Ground-state conditions on ⟨X⟩ for the mixed-field Ising antiferromagnet on the dice lattice, g = 3, h = 2

Spins 1/2 with Pauli matrices X, Y, Z sit on the infinite dice lattice (the dual of the tiling 3.6.3.6). Its 2D cell has three sites (A, B1, B2), and B1(1,0) is B1 shifted by (1,0) cells. Each cell's six bonds are equivalent, with J = 1: A–B1, A–B1(1,0), A–B1(0,1), A–B2, A–B2(−1,0), A–B2(0,−1).
H = Σ J ZᵢZⱼ − h Σ Xᵢ − g Σ Zᵢ counts each bond once, with g = 3 and h = 2. Bound x(B), the mean of ⟨X⟩ over the B sites, from both sides, for every periodic state that has the least energy per site, e.

Bounds and ranges are rounded outwards (lower ends down, upper ends up). Widths and percentages come from the printed numbers.

Let z be the mean of ⟨ZZ⟩ over the bonds, x(A), x(B) those of ⟨X⟩ over each letter's sites and m(A), m(B) those of ⟨Z⟩ over each letter's sites. Then e = 2z − (2/3)x(A) − (4/3)x(B) − m(A) − 2m(B). A ground state is stationary, ⟨[H, O]⟩ = 0 for any local O. It is also stable, ⟨P†[H, P]⟩ ≥ 0, as no local operator P can lower its energy (Bratteli–Kishimoto–Robinson). Both conditions are linear in the state, so they survive averaging over symmetries.

Call B1 site 0 and its neighbours A, A(−1,0), A(0,−1) sites 1 to 3. Then
  [H, Z₀]/2i = 2Y₀
  [H, Y₀]/2i = 3X₀ − 2Z₀ − X₀Z₁ − X₀Z₂ − X₀Z₃
For P = aZ₀ + ibY₀, stability reads a²(2x(B)) + 2ab(2) + b²(3m(B) + 2x(B) − 3z) ≥ 0 for all real a and b. In particular a = ±b gives 4x(B) + 3m(B) − 3z + 4 ≥ 0 and 4x(B) + 3m(B) − 3z − 4 ≥ 0.
Stationarity of Y₀Z₁, with equivalent strings merged, is
  −x(B) + 3⟨X₀Z₁⟩ + 2⟨Y₀Y₁⟩ − 2z − 2⟨X₀Z₁Z₂⟩ = 0.

Any state bounds e from above. These repeat a unit along the given cell vectors, perhaps with commuting or disjoint gates on top, so that interval arithmetic can evaluate them on the infinite lattice.
optimized unit | repeated by | e ≤
three unentangled spins | (1,0) (0,1) | −3.4390
three spins with 6 commuting gates exp(−iθSᶻSᶻ), one a bond, in local axes | (1,0) (0,1) | −3.4452
one 15-site cluster | (2,−3) (1,1) | −3.4434
one 12-site cluster joined by three 4-site gates | (2,0) (0,2) | −3.4454

The matrix ⟨P†Q⟩ over any list of operators is positive semidefinite in every state. A ground state averaged over symmetries keeps its energy, so entries can be equated under translations and 12 point operations, and many vanish or coincide by spin symmetries and time reversal. Optimizing over the remaining entries, or moments, is a semidefinite program, whose dual certificate is verified in interval arithmetic. Lists are centred on A and B1, with 1 included, and reach is the sum of an operator's sites' distances from the centre, in bonds. This positivity uses X, Y, Z to reach 4 (129+147); H's own bond strings to reach 5 (42+39); other Pauli strings on bonds to reach 1 (48+24). Stability uses X, Y, Z to reach 2 (39+48); bond strings to reach 1 (54+27). The equations come from those short products O of two listed operators whose commutator needs no new moment. Each row minimizes and maximizes x(B), and also e where no trial energy is assumed.
row | constraints | moments | equations | x(B) | width, of the possible 2 | e | seconds for x(B)
1 | positivity, and e at most the unentangled state's | 765 | 0 | 0.301 to 0.417 | 5.8% | ≥ −3.4456 | 4
2 | positivity, and e at most the best trial state's | 765 | 0 | 0.349 to 0.369 | 1.0% | ≥ −3.4456 | 4
3 | positivity and stationarity, with no trial state | 765 | 47 | −0.948 to 0.872 | 91% | −3.4456 to 5.2926 | 3
4 | row 3, and stability for P on one site | 765 | 47 | 0.356 to 0.390 | 1.7% | −3.4456 to −3.3975 | 5
5 | row 3, and stability for sums of one-site operators | 765 | 47 | 0.358 to 0.369 | 0.55% | −3.4456 to −3.4302 | 4
6 | row 5, with bond strings in those sums | 1340 | 147 | 0.358 to 0.360 | 0.10% | −3.4456 to −3.4448 | 9
7 | row 6 without stationarity | 1340 | 0 | 0.358 to 0.361 | 0.15% | −3.4456 to −3.4439 | 11
8 | row 6, and e at most the best trial state's | 1340 | 147 | 0.358 to 0.360 | 0.10% | ≥ −3.4456 | 10
9 | row 8 with longer lists | 3574 | 477 | 0.359 to 0.360 | 0.050% | ≥ −3.4456 | 95

Row 9 takes H's own bond strings to reach 7 (72+72); other Pauli strings on bonds to reach 3 (144+144) for positivity and X, Y, Z to reach 4 (129+147) for stability. The trial energy alone (row 2) leaves a window of 0.02, stability and stationarity alone (row 6) leave 0.002, and together (row 8) they leave 0.002. With no wavefunction at all, the conditions prove e ≤ −3.4448, which beats the unentangled state but not the best one.

The rows' certificates aren't printed. Row 1 gives the best lower bound on e, and a trial state the best upper one. So −3.4456 ≤ e ≤ −3.4454. Diagonalizing 12 sites with periods (2,−2) (1,1) gives an uncertified −3.4456.
The result is 0.359 ≤ x(B) ≤ 0.360, from row 9. The unentangled state has 0.348, which is ruled out, and the best trial state has 0.359. Row 8 also bounds other symmetry-averaged means:
mean | proved range
z | −0.735 to −0.734
x(A) | 0.620 to 0.622
m(A) | −0.780 to −0.779
ZZ on A–A(1,0) (2 steps apart) | 0.609 to 0.611
ZZ on A–B1(1,1) (3 steps apart) | −0.728 to −0.725
ZZ on A–B1(−1,0) (3 steps apart) | −0.728 to −0.725

At other fields, row 6 needs no trial state to give:
h | x(B) | e | width of e's range, relative to its lower end
0.5 | 0.083 to 0.084 | −3.0279 to −3.0277 | 0.0066%
1 | 0.170 to 0.171 | −3.1112 to −3.1110 | 0.0064%
1.5 | 0.261 to 0.262 | −3.2504 to −3.2499 | 0.015%
2.5 | 0.463 to 0.465 | −3.6969 to −3.6957 | 0.032%
3 | 0.570 to 0.573 | −4.0031 to −4.0015 | 0.040%
4 | 0.758 to 0.761 | −4.7565 to −4.7551 | 0.029%